20 strictly correlated electrons in an exponential dot with a Gaussian core

In the continuous plane, 20 electrons have a density ρ that is the sum of a part ∝ exp(−r²), holding 1.5, and a part ∝ exp(−0.4r), holding 18.5. Pairs at distance d repel with w = 1/d. V is the least mean repulsion of any plan, a joint distribution of the 20 positions with density ρ.

Bounds on V are rounded outwards (lower ones down, upper ones up), and percentages come from the printed numbers unless stated otherwise.

A first bound uses only ∫r²ρ = 1.5·1 + 18.5·37.5 = 695.25. As Σ_{i<j} d² = 20Σ|r_i|² − |Σr_i|², the mean d² of the 190 pairs is at most (2/19)·695.25 ≈ 73.2, and since w is falling and convex in d², V is at least 190 times w at that d²: V ≥ 22.2.

Upper bounds. The mean number N(r) within r is 1, 2, … at r = 0.634, 0.972, 1.30, 1.64, 2.00, 2.36, 2.73, 3.10, 3.48, 3.88, 4.30, 4.76, 5.26, 5.82, 6.46, 7.22, 8.18, 9.48, 11.6. Cut ρ into 2000 thin annuli of equal weight, deal them into 100 equally likely configurations, optimize each one's angles and rotate it at random. Placing electrons at N(r) = t, 1 + t, 2 + t, … for 0 < t < 1 gives V ≤ 38.374, the zigzag t, 2 − t, 2 + t, 4 − t, 4 + t, … gives 38.294, and annealing the deal gives 38.257 (10 s).

Lower bounds. Suppose w ≥ g = u(r) + u(r′) + Σ_{l≤L} K_l(r, r′) cos lθ at all radii and mutual angles θ, where each kernel K_l is positive semidefinite. Summed over all pairs and self-pairs, its term is a sum of squared multipole moments, which average at least those of ρ (zero for l > 0). So V ≥ 19∫ρu + ½∬ρρK₀ − ½Σ∫ρK_l(r, r). A semidefinite program finds g in 20 radial splines, and interval arithmetic checks it everywhere, lowering it slightly where needed. Gaps to the best plan are relative to its repulsion:
L | unknowns | V ≥ | gap | time | g at r = r′ = 3.9
0 | 210 | 28.114 | 27% | 4 s | 0.128
1 | 420 | 34.884 | 8.8% | 7 s | 0.181 + 0.079 cos θ
2 | 630 | 37.057 | 3.1% | 7 s | 0.211 + 0.119 cos θ + 0.036 cos 2θ
3 | 840 | 37.845 | 1.1% | 8 s | 0.230 + 0.148 cos θ + 0.059 cos 2θ + 0.019 cos 3θ
4 | 1050 | 38.122 | 0.35% | 11 s | 0.243 + 0.168 cos θ + 0.075 cos 2θ + 0.031 cos 3θ + 0.009 cos 4θ
6 | 1470 | 38.224 | 0.086% | 20 s | 0.254 + 0.186 cos θ + 0.089 cos 2θ + 0.042 cos 3θ + 0.018 cos 4θ + 0.006 cos 5θ + 0.001 cos 6θ
8 | 1890 | 38.226 | 0.081% | 24 s | 0.254 + 0.186 cos θ + 0.090 cos 2θ + 0.043 cos 3θ + 0.018 cos 4θ + 0.006 cos 5θ + 0.001 cos 6θ
Terms of g under 0.0005 in size are left out.

So 38.226 ≤ V ≤ 38.257. What follows is uncertified. In the best plan, multipole fluctuations account for 4% of the unrounded gap (l = 0), 6% (l = 1), 6% (l = 2), 3% (l = 3) and 2% (l = 5). The rest is any other l, w − g on the plan's pairs, and discretization.

The bound's derivative approximates the Kantorovich potential v = δV/δρ; a trap −v would balance the repulsion. The last three columns are averages over the best plan, for an electron at r and for the count within r:
r | N(r) | ρ | v − v(16) | r² × outward force | distance to nearest neighbour | count's variance
0.27 | 0.21 | 0.87 | 5.98 | 0.04 | 1.3 | 0.2
0.48 | 0.61 | 0.77 | 5.85 | 0.19 | 1.2 | 0.2
1.2 | 2.70 | 0.40 | 5.11 | 1.59 | 1.3 | 0.3
1.9 | 4.73 | 0.23 | 4.37 | 3.49 | 1.7 | 0.4
2.7 | 6.93 | 0.16 | 3.66 | 5.79 | 2.0 | 0.6
3.5 | 9.05 | 0.12 | 3.08 | 8.23 | 2.3 | 0.2
4.3 | 10.99 | 0.084 | 2.59 | 10.47 | 2.7 | 1.2
5.3 | 13.07 | 0.057 | 2.08 | 12.82 | 3.3 | 0.5
6.6 | 15.19 | 0.034 | 1.56 | 15.09 | 3.9 | 1.1
8.5 | 17.28 | 0.016 | 1.01 | 17.35 | 5.0 | 0.4
13 | 19.37 | 0.0026 | 0.274 | 18.80 | 8.2 | 0.3
16 | 19.77 | 0.00078 | 0 | 19.31 | 10 | 0.2

How closely the rounded series for g follow w at r = r′ = 3.9:
θ | w | L = 1 | L = 2 | L = 4 | L = 8
15° | 0.982 | 0.257 | 0.357 | 0.497 | 0.553
30° | 0.495 | 0.249 | 0.332 | 0.421 | 0.445
45° | 0.335 | 0.237 | 0.295 | 0.331 | 0.333
60° | 0.256 | 0.221 | 0.253 | 0.254 | 0.254
75° | 0.211 | 0.201 | 0.211 | 0.204 | 0.209
90° | 0.181 | 0.181 | 0.175 | 0.177 | 0.181
105° | 0.162 | 0.161 | 0.149 | 0.161 | 0.162
120° | 0.148 | 0.142 | 0.134 | 0.148 | 0.148
150° | 0.133 | 0.113 | 0.126 | 0.131 | 0.133
180° | 0.128 | 0.102 | 0.128 | 0.128 | 0.128

Each program's dual is a relaxed pair distribution. In any plan 20 + 2⟨Σ_{i<j} cos lθ⟩ is a mean square, but these distributions need to keep it nonnegative only for l ≤ L:
l | L = 1 | L = 2 | L = 4 | L = 8 | plan
1 | 0.4 | 0.2 | 0.3 | 0.1 | 0.1
2 | −347 | 2.2 | 1.2 | 1.7 | 1.4
3 | 74 | −320 | 2.2 | 0.4 | 0.6
4 | 362 | 97 | 6 | 10 | 11
5 | −64 | 41 | −192 | 1.9 | 6
6 | −285 | 303 | 131 | 31 | 28